Consistent marginals for the spin-½ XXZ two-leg ladder with a field along z

Each cell n ∈ ℤ has spins aₙ and bₙ of length ½ (ħ = 1), and

H = Σₙ [aˣₙaˣₙ₊₁ + aʸₙaʸₙ₊₁ + bˣₙbˣₙ₊₁ + bʸₙbʸₙ₊₁ + 0.5 (aᶻₙaᶻₙ₊₁ + bᶻₙbᶻₙ₊₁ + aᶻₙbᶻₙ) + aˣₙbˣₙ + aʸₙbʸₙ − 0.25 (aᶻₙ + bᶻₙ)].

Bound the ground-state energy per cell, e, by requiring a cluster's density matrix to look translation invariant.

Gaps and percentages come from the printed, rounded numbers, unless stated otherwise.

On the consecutive sites a₁, b₁, a₂, b₂, a₃ (written a₁…a₃), sharing each term equally among its copies gives

K = (1/2) (aˣ₁aˣ₂ + aʸ₁aʸ₂ + aˣ₂aˣ₃ + aʸ₂aʸ₃ + bᶻ₁bᶻ₂ + aˣ₁bˣ₁ + aʸ₁bʸ₁ + aˣ₂bˣ₂ + aʸ₂bʸ₂) + bˣ₁bˣ₂ + bʸ₁bʸ₂ + (1/4) (aᶻ₁aᶻ₂ + aᶻ₂aᶻ₃ + aᶻ₁bᶻ₁ + aᶻ₂bᶻ₂) − (1/12) (aᶻ₁ + aᶻ₂ + aᶻ₃) − (1/8) (bᶻ₁ + bᶻ₂),

whose translates add up to H. The lowest sectors of K begin at −1.132 for total Sᶻ = −½ (10 states), −1.2183 for ½ (10) and −0.787 for 3/2 (5). So e ≥ −1.2183 (bounds are verified and rounded outwards). Averaged over translations, the true state has the same reduced density matrix (marginal) on a₁b₁a₂ and a₂b₂a₃, and minimizing ⟨K⟩ under that condition raises the bound to −1.1581. To see what matters, each row below requires one more operator to have the same mean on all its copies in the cluster. Each was picked for its gain and simplicity, from up to 13 tried at that step.

operator | copies' means in the previous optimal density matrix | e ≥ | part of the full gain so far | lost if only this row is dropped (from unrounded values)
aᶻₙ | 0.20, −0.07, 0.32 | −1.1850 | 55% | 28%
aˣₙbˣₙ + aʸₙbʸₙ | −0.242, −0.209 | −1.18091 | 62% | 6%
bˣₙaˣₙ₊₁ + bʸₙaʸₙ₊₁ | 0.174, 0.148 | −1.1787 | 66% | 20%
bᶻₙaᶻₙ₊₁ | 0.033, 0.001 | −1.1672 | 85% | 16%
aˣₙbᶻₙaˣₙ₊₁ + aʸₙbᶻₙaʸₙ₊₁ | 0.006, −0.024 | −1.1655 | 88% | 7%
bᶻₙ | 0.029, 0.009 | −1.1628 | 92% | 6%
aˣₙbˣₙaᶻₙ₊₁ + aʸₙbʸₙaᶻₙ₊₁ | −0.019, −0.006 | −1.1619 | 94% | 1%

The multipliers of these conditions add terms that cancel between translates. Rounded, they give the certificate

K′ = 0.5 (aˣ₁aˣ₂ + aʸ₁aʸ₂) + 0.5 (aˣ₂aˣ₃ + aʸ₂aʸ₃) + bˣ₁bˣ₂ + bʸ₁bʸ₂ + 0.25 aᶻ₁aᶻ₂ + 0.25 aᶻ₂aᶻ₃ + 0.5 bᶻ₁bᶻ₂ + 0.29 (aˣ₁bˣ₁ + aʸ₁bʸ₁) + 0.71 (aˣ₂bˣ₂ + aʸ₂bʸ₂) + 0.25 aᶻ₁bᶻ₁ + 0.25 aᶻ₂bᶻ₂ − 0.01 aᶻ₁ − 0.23 aᶻ₂ − 0.01 aᶻ₃ + 0.2 bᶻ₁ − 0.45 bᶻ₂ + 0.58 (bˣ₁aˣ₂ + bʸ₁aʸ₂) − 0.58 (bˣ₂aˣ₃ + bʸ₂aʸ₃) + 0.66 bᶻ₁aᶻ₂ − 0.66 bᶻ₂aᶻ₃ + 0.97 (aˣ₁bᶻ₁aˣ₂ + aʸ₁bᶻ₁aʸ₂) − 0.97 (aˣ₂bᶻ₂aˣ₃ + aʸ₂bᶻ₂aʸ₃) − 0.12 (aˣ₁bˣ₁aᶻ₂ + aʸ₁bʸ₁aᶻ₂) + 0.12 (aˣ₂bˣ₂aᶻ₃ + aʸ₂bʸ₂aᶻ₃).

The lowest sectors of K′ begin at −1.160 for total Sᶻ = −½, −1.1630 for ½ and −0.998 for 3/2. So e ≥ −1.1630. The last row's −1.1619 uses the multipliers before rounding, and the full −1.1581 uses all the conditions, in separate certificates.

Matrix-product states of bond dimension χ give e ≤ −0.905 (χ = 2), −0.982 (χ = 4), −0.990 (χ = 8) and −0.991 (χ = 16 to 32). The best product state found has −0.764, so the correlation energy is about 0.227. The table's three lower bounds impose no condition, equal means for the terms of H, and equal marginals. The gap from the third to −0.991 is given relative to the correlation energy.

best cluster tried of each length | states | no condition | terms of H | marginals | gap | time
a₁…b₂ | 16 | −1.357 | −1.357 | −1.357 | 161% | 0.04 s
a₁…a₃ | 32 | −1.2183 | −1.1803 | −1.1581 | 74% | 0.07 s
b₁…a₄ | 64 | −1.109 | −1.081 | −1.054 | 28% | 0.08 s
a₁…a₄ | 128 | −1.109 | −1.052 | −1.034 | 19% | 0.2 s
a₁…b₄ | 256 | −1.090 | −1.035 | −1.033 | 19% | 0.3 s
a₁…a₅ | 512 | −1.078 | −1.028 | −1.014 | 10% | 2 s

Hence −1.014 ≤ e ≤ −0.991. The lower bound comes from the marginals on a₁…a₅, by a separate certificate that is not printed. On a₁…a₅, operators outside H close 38% of the gap left at −1.028.

uncertified mean (a selection) | optimum on 5 spins | on 9 | trial state
aˣₙaˣₙ₊₁ + aʸₙaʸₙ₊₁ | −0.333 | −0.285 | −0.270
bˣₙbˣₙ₊₁ + bʸₙbʸₙ₊₁ | −0.439 | −0.285 | −0.270
aᶻₙaᶻₙ₊₁ | −0.122 | −0.087 | −0.081
bᶻₙbᶻₙ₊₁ | −0.198 | −0.087 | −0.081
aˣₙbˣₙ + aʸₙbʸₙ | −0.192 | −0.302 | −0.310
aᶻₙbᶻₙ | −0.045 | −0.095 | −0.100
aᶻₙ | 0.036 | 0.011 | 0.023
bᶻₙ | 0.013 | 0.011 | 0.023

The optimum has entropy 1.02 bits on a₁…a₃ but 1.96 on a₁b₁a₂, a drop that no translation-invariant state can have. On a₁…a₅ the drop is 0.54 bits.

With coefficient g on O = aᶻₙ + bᶻₙ, equal marginals within a₁…b₄ and freshly optimized trial states with χ ≤ 16 give:

g | e ≥ | e ≤ | product state | gap | ⟨O⟩ at the optimum | in the trial state
−0.125 | −1.033 | −0.990 | −0.753 | 18% | 0.000 | 0.000
−0.25 | −1.033 | −0.991 | −0.764 | 19% | 0.000 | 0.045
−0.375 | −1.034 | −1.000 | −0.781 | 16% | 0.036 | 0.096
−0.5 | −1.048 | −1.015 | −0.806 | 16% | 0.165 | 0.142
−0.75 | −1.105 | −1.062 | −0.875 | 23% | 0.250 | 0.233